Ground-state bootstrap of a double well coupled to two harmonic modes

On the whole of ℝ³, with ħ = 1, H = ½(p_x² + p_y² + p_z²) + V and
  V = 0.25(x² − 1)² + 0.25x + 3(y − x/2)² + 3(z − x²)².
Bound the ground energy E₀ on both sides.

Bounds, including derived ones, are rounded outwards (lower ones down, upper ones up). Widths and growth factors come from the printed numbers, and keep two significant digits.

Expanded, V = 3.25x⁴ − 6x²z + 0.25x² − 3xy + 3y² + 3z² + 0.25x + 0.25. The partial derivatives of V are
  V_x = 13x³ − 12xz + 0.5x − 3y + 0.25
  V_y = −3x + 6y
  V_z = −6x² + 6z
Stationarity, ⟨[H, O]⟩ = 0, gives
  O = xp_x: ⟨p_x²⟩ = 13⟨x⁴⟩ − 12⟨x²z⟩ + 0.5⟨x²⟩ − 3⟨xy⟩ + 0.25⟨x⟩
  O = yp_y: ⟨p_y²⟩ = −3⟨xy⟩ + 6⟨y²⟩
  O = zp_z: ⟨p_z²⟩ = −6⟨x²z⟩ + 6⟨z²⟩
  O = p_x: 13⟨x³⟩ − 12⟨xz⟩ + 0.5⟨x⟩ − 3⟨y⟩ + 0.25 = 0
  O = p_y: −3⟨x⟩ + 6⟨y⟩ = 0
So E₀ = ⟨ε⟩, with ε = 9.75x⁴ − 15x²z + 0.5x² − 6xy + 6y² + 6z² + 0.375x + 0.25.

Every state has ⟨O†O⟩ ≥ 0, and the ground state also has ⟨O†[H, O]⟩ ≥ 0, as O cannot lower its energy. For O = ∂_x + W, with a polynomial W, these are ⟨P⟩ ≥ 0 and ⟨N⟩ ≥ 0, where
  P = xV_x + W² − W_x, N = ½V_xx − 2WV_x + 0.5|∇W|², and likewise in the other variables.

From below:
  O = ∂_x + 0.12 + 0.83x − 0.95y + 0.15z − 0.24x²: P₁ = 13.0576x⁴ − 0.3984x³ + 0.456x²y − 12.072x²z + 1.1313x² − 4.577xy + 0.249xz + 0.9025y² − 0.285yz + 0.0225z² + 0.9292x − 0.228y + 0.036z − 0.8156
  O = ∂_y + 0.05 − 0.95x + 2.2y + 0.03z − 0.07x²: P₂ = 0.0049x⁴ + 0.133x³ − 0.308x²y − 0.0042x²z + 0.8955x² − 7.18xy − 0.057xz + 10.84y² + 0.132yz + 0.0009z² − 0.095x + 0.22y + 0.003z − 2.1975
  O = ∂_z − 0.04x + 0.03y + 2.4z − 2.4x²: P₃ = 5.76x⁴ + 0.192x³ − 0.144x²y − 17.52x²z + 0.0016x² − 0.0024xy − 0.192xz + 0.0009y² + 0.144yz + 11.76z² − 2.4
  ε − 0.5P₁ − 0.5P₂ − 0.5P₃ = 0.33875x⁴ + 0.0367x³ − 0.002x²y − 0.2019x²z − 0.5142x² − 0.1203xy + 0.1283y² + 0.0045yz + 0.1083z² − 0.0421x + 0.004y − 0.0195z + 2.95655
This equals 2.6 + vᵀGv, where the positive pivots of G's Gaussian elimination show that it is a sum of squares:
  v = (z, y, x², x, 1), G = [0.1083, 0.00225, −0.10095, 0, −0.00975; 0.00225, 0.1283, −0.001, −0.06015, 0.002; −0.10095, −0.001, 0.33875, 0.01835, −0.274; 0, −0.06015, 0.01835, 0.0338, −0.02105; −0.00975, 0.002, −0.274, −0.02105, 0.35655], pivots ≈ 0.11, 0.13, 0.24, 0.0041, 0.027
Hence E₀ ≥ 2.6.

Give weight 1 to x and weight 2 to y, z and each momentum. Both conditions, for all O up to a total weight, and stationarity, for products of two such O, form a semidefinite program in the moments. Its least and greatest ⟨H⟩ bound E₀, and its duals are checked exactly. The width between the bounds is relative to the zero-point energy, E₀ − min V ≈ 3.64.

constraints | free moments | lower | upper | width | seconds
⟨V⟩ with position moments only | 13 | −0.2641 | none | — | 0.02
weight 2, without ⟨O†[H, O]⟩ ≥ 0 | 9 | 2.68 | none | — | 0.02
weight 2 (8 operators) | 10 | 2.68 | 5.21 | 0.70 | 0.04
weight 3 (14 operators) | 28 | 3.3688 | 3.50 | 0.036 | 0.1
weight 4 (35 operators) | 60 | 3.37851 | 3.37902 | 1.4×10⁻⁴ | 1
weight 5 (56 operators) | 136 | 3.3787143 | 3.3787240 | 2.7×10⁻⁶ | 6
weight 6 (112 operators) | 221 | 3.37872035 | 3.37872037 | 5.5×10⁻⁹ | 62

Trial states give E₀ ≤ 3.61 (Hartree product) and E₀ ≤ 3.37872051 (24 oscillator states a variable). The bootstrap's upper bound passes the first at weight 3.

With constraints left out at weight 4, each bound's distance from the opposite end of the best interval, [3.37872035, 3.37872037], grows by the factor in brackets:

restriction | lower | upper
no product of two momenta | 3.3771 (×7.7) | 3.3813 (×8.6)
no O above weight 2 mixes variables | 3.309 (×330) | 3.74 (×1200)
⟨O†O⟩ only without momenta | 2.76 (×2900) | 3.3849 (×21)
⟨O†O⟩ only to weight 3 | 3.3771 (×7.7) | 3.3817 (×9.9)
no O of weight 4 acts on x | 3.3734 (×25) | 3.416 (×120)

The same constraints bound other means. The further columns are uncertified.

mean of | certified at weight 4 | a loose optimum at weight 2, without ⟨O†[H, O]⟩ ≥ 0 | Hartree product state
x | [−0.11989, −0.11911] | −0.040 | −0.070
y | [−0.05995, −0.05955] | −0.020 | −0.035
z | [0.32380, 0.32459] | 1.15 | 0.22
x² | [0.32380, 0.32459] | 1.15 | 0.22
y² | [0.24802, 0.24820] | 0.44 | 0.21
z² | [0.36439, 0.36472] | 1.54 | 0.25
xy | [0.10489, 0.10526] | 0.50 | 0.0024
yz | [−0.03523, −0.03510] | −0.059 | −0.0078
xz | [−0.07671, −0.07645] | −0.12 | −0.016

The covariance of x and y is in [0.09770, 0.09817], so they are correlated. The variance of z is at least 0.259, so the dipole sum rule makes its polarizability at least 4 × 0.259² ≥ 0.268. The harmonic approximation min V + ½Σω, with min V ≈ −0.264 and ω ≈ 0.64, 2.45, 6.26, gives 4.411, which is provably too high.